Bounds on the width of the lowest band of a planar rotor in the potential −3 cos φ + 6 cos 3φ

A planar rotor has H = (n − g)² + V in units of its rotational constant, with V = −3 cos φ + 6 cos 3φ and n = −i d/dφ on functions of period 2π. A flux of g quanta threads its ring. V has local minima of −7.56 at φ ≈ ±1.00; a local minimum of −3.00 at φ = π; a local maximum of 3.00 at φ = 0; local maxima of 7.56 at φ ≈ ±2.14. Bound the width of the lowest band, Δ, which is the ground energy at g = ½ minus that at g = 0.

Bounds, including derived ones, are rounded outwards (lower ones down, upper ones up). The relative width of Δ's interval comes from the printed numbers.

Gauging g away makes ψ periodic at g = 0 and antiperiodic at g = ½. Let E₀ be the lowest periodic level, and E₊ and E₋ the lowest even and odd antiperiodic ones, so that Δ = min(E₊, E₋) − E₀. In z = cos φ, V = 24z³ − 21z. Each of these states has the sign of a known function G, so μₜ = ∫zᵗ Gψ dφ are moments of a positive measure (Handy and Bessis). Write (H − E)Gh = GR, with primes for d/dz. Then ∫GRψ = 0 for h = zᵗ is their recursion, and their Hankel minors are nonnegative.
For E₀, with G = 1 and μ₀ = 1:
  R = (z² − 1)h″ + zh′ + (24z³ − 21z − E)h
  24μₜ₊₃ − 21μₜ₊₁ + [t² − E]μₜ − t(t − 1)μₜ₋₂ = 0
  μ₃ = (E + 21μ₁)/24
  μ₄ = (−μ₁ + Eμ₁ + 21μ₂)/24
  μ₅ = (16 + 7E + 147μ₁ − 32μ₂ + 8Eμ₂)/192
  μ₂μ₄ − μ₃² = (−E² − 42Eμ₁ − 441μ₁² − 24μ₁μ₂ + 24Eμ₁μ₂ + 504μ₂²)/576 ≥ 0
For E₊, with G = cos(φ/2) and μ₀ = 1:
  R = (z² − 1)h″ + (2z − 1)h′ + (24z³ − 21z + 0.25 − E)h
  24μₜ₊₃ − 21μₜ₊₁ + [0.25(2t + 1)² − E]μₜ − tμₜ₋₁ − t(t − 1)μₜ₋₂ = 0
  μ₃ = (−1 + 4E + 84μ₁)/96
  μ₄ = (4 − 9μ₁ + 4Eμ₁ + 84μ₂)/96
  μ₅ = (57 + 28E + 652μ₁ − 200μ₂ + 32Eμ₂)/768
  μ₂μ₄ − μ₃² = (−1 + 8E − 16E² + 168μ₁ − 672Eμ₁ + 384μ₂ − 7056μ₁² − 864μ₁μ₂ + 384Eμ₁μ₂ + 8064μ₂²)/9216 ≥ 0
For E₋, with G = sin(φ/2) and μ₀ = 1:
  R = (z² − 1)h″ + (2z + 1)h′ + (24z³ − 21z + 0.25 − E)h
  24μₜ₊₃ − 21μₜ₊₁ + [0.25(2t + 1)² − E]μₜ + tμₜ₋₁ − t(t − 1)μₜ₋₂ = 0
  μ₃ = (−1 + 4E + 84μ₁)/96
  μ₄ = (−4 − 9μ₁ + 4Eμ₁ + 84μ₂)/96
  μ₅ = (57 + 28E + 524μ₁ − 200μ₂ + 32Eμ₂)/768
  μ₂μ₄ − μ₃² = (−1 + 8E − 16E² + 168μ₁ − 672Eμ₁ − 384μ₂ − 7056μ₁² − 864μ₁μ₂ + 384Eμ₁μ₂ + 8064μ₂²)/9216 ≥ 0

An h with R > 0 contradicts this, and so excludes E. For G = 1 and E = −3,
  h = −z⁷ − 10z⁶ + z⁵ + 23.4z⁴ + 10z³ − 9.3z² − 14.06z − 4.84
  h′ = −7z⁶ − 60z⁵ + 5z⁴ + 93.6z³ + 30z² − 18.6z − 14.06
  h″ = −42z⁵ − 300z⁴ + 20z³ + 280.8z² + 60z − 18.6
  R = −24z¹⁰ − 240z⁹ + 45z⁸ + 719.6z⁷ − 171z⁶ − 644.6z⁵ + 197.16z⁴ + 179.14z³ − 50.64z² − 14.6z + 4.08
R is positive for −1 < z < 1, with minimum 0.040 at z ≈ 0.303. Here h changes sign at z ≈ −0.515. Kept only where h < 0, so that hR < 0, the test function is a trial state of energy below E, so E₀ < −3.
For G = cos(φ/2) and E = −3.3,
  h = −z⁷ + 500z⁶ − 800z⁴ − 750z³ + 260z² + 660z + 345
  h′ = −7z⁶ + 3000z⁵ − 3200z³ − 2250z² + 520z + 660
  h″ = −42z⁵ + 15000z⁴ − 9600z² − 4500z + 520
  R = −24z¹⁰ + 12000z⁹ + 21z⁸ − 29759.55z⁷ + 4782z⁶ + 20082z⁵ − 2250z⁴ − 5642.5z³ + 473z² + 398z + 44.75
R is positive for −1 < z < 1, with minimum 5.5 at z ≈ 0.926. As h > 0 too, the local energy E + R/h exceeds E, and E₊ > −3.3 (Barta).
The table has the best bounds found as more moments are used, each with an exactly checked h. Diagonalization guides the search for E.

moments up to | E₀ | E₊ | E₋ | Δ | seconds
z⁴ | [−7.3, 6.4] | [−7.4, 3.9] | [−6.2, 7.8] | ≤ 11.2 | 0.1
z⁶ | [−4.4, 1.5] | [−4.3, 0.3] | [−4.4, 2.0] | ≤ 4.7 | 0.1
z⁸ | [−4.1, −2.2] | [−3.8, −2.76] | [−3.4, −2.31] | ≤ 1.34 | 0.1
z¹⁰ | [−3.28, −3.07] | [−3.27, −3.07] | [−2.80, −2.68] | ≤ 0.21 | 0.1
z¹² | [−3.189, −3.168] | [−3.1808, −3.1743] | [−2.757, −2.727] | ≤ 0.0147 | 0.1
z¹⁶ | [−3.17883, −3.17867] | [−3.17778, −3.17765] | [−2.74350, −2.74338] | [0.00089, 0.00118] | 0.2
z²⁰ | [−3.1787516, −3.1787504] | [−3.17771726, −3.17771685] | [−2.74344245, −2.74344222] | [0.00103314, 0.00103475] | 0.3
z²⁴ | [−3.17875104, −3.17875103] | [−3.17771705, −3.17771704] | [−2.74344233, −2.74344232] | [0.00103398, 0.00103400] | 0.6

The last interval for Δ has a width of 1.9×10⁻⁵ times its midpoint. At g = ½ the ground state is even about φ = 0 in this gauge, and the first excitation energy lies in [0.43427471, 0.43427473].

The same method gives Δ as the moment of inertia is scaled, with V and the unit of energy kept. The factor 3 was not tried, as diagonalization gives too small a Δ there.

factor | Δ
0.5 | [0.024055, 0.024083]
1 | [0.00103398, 0.00103400]
2 | [0.0000088772, 0.0000088820]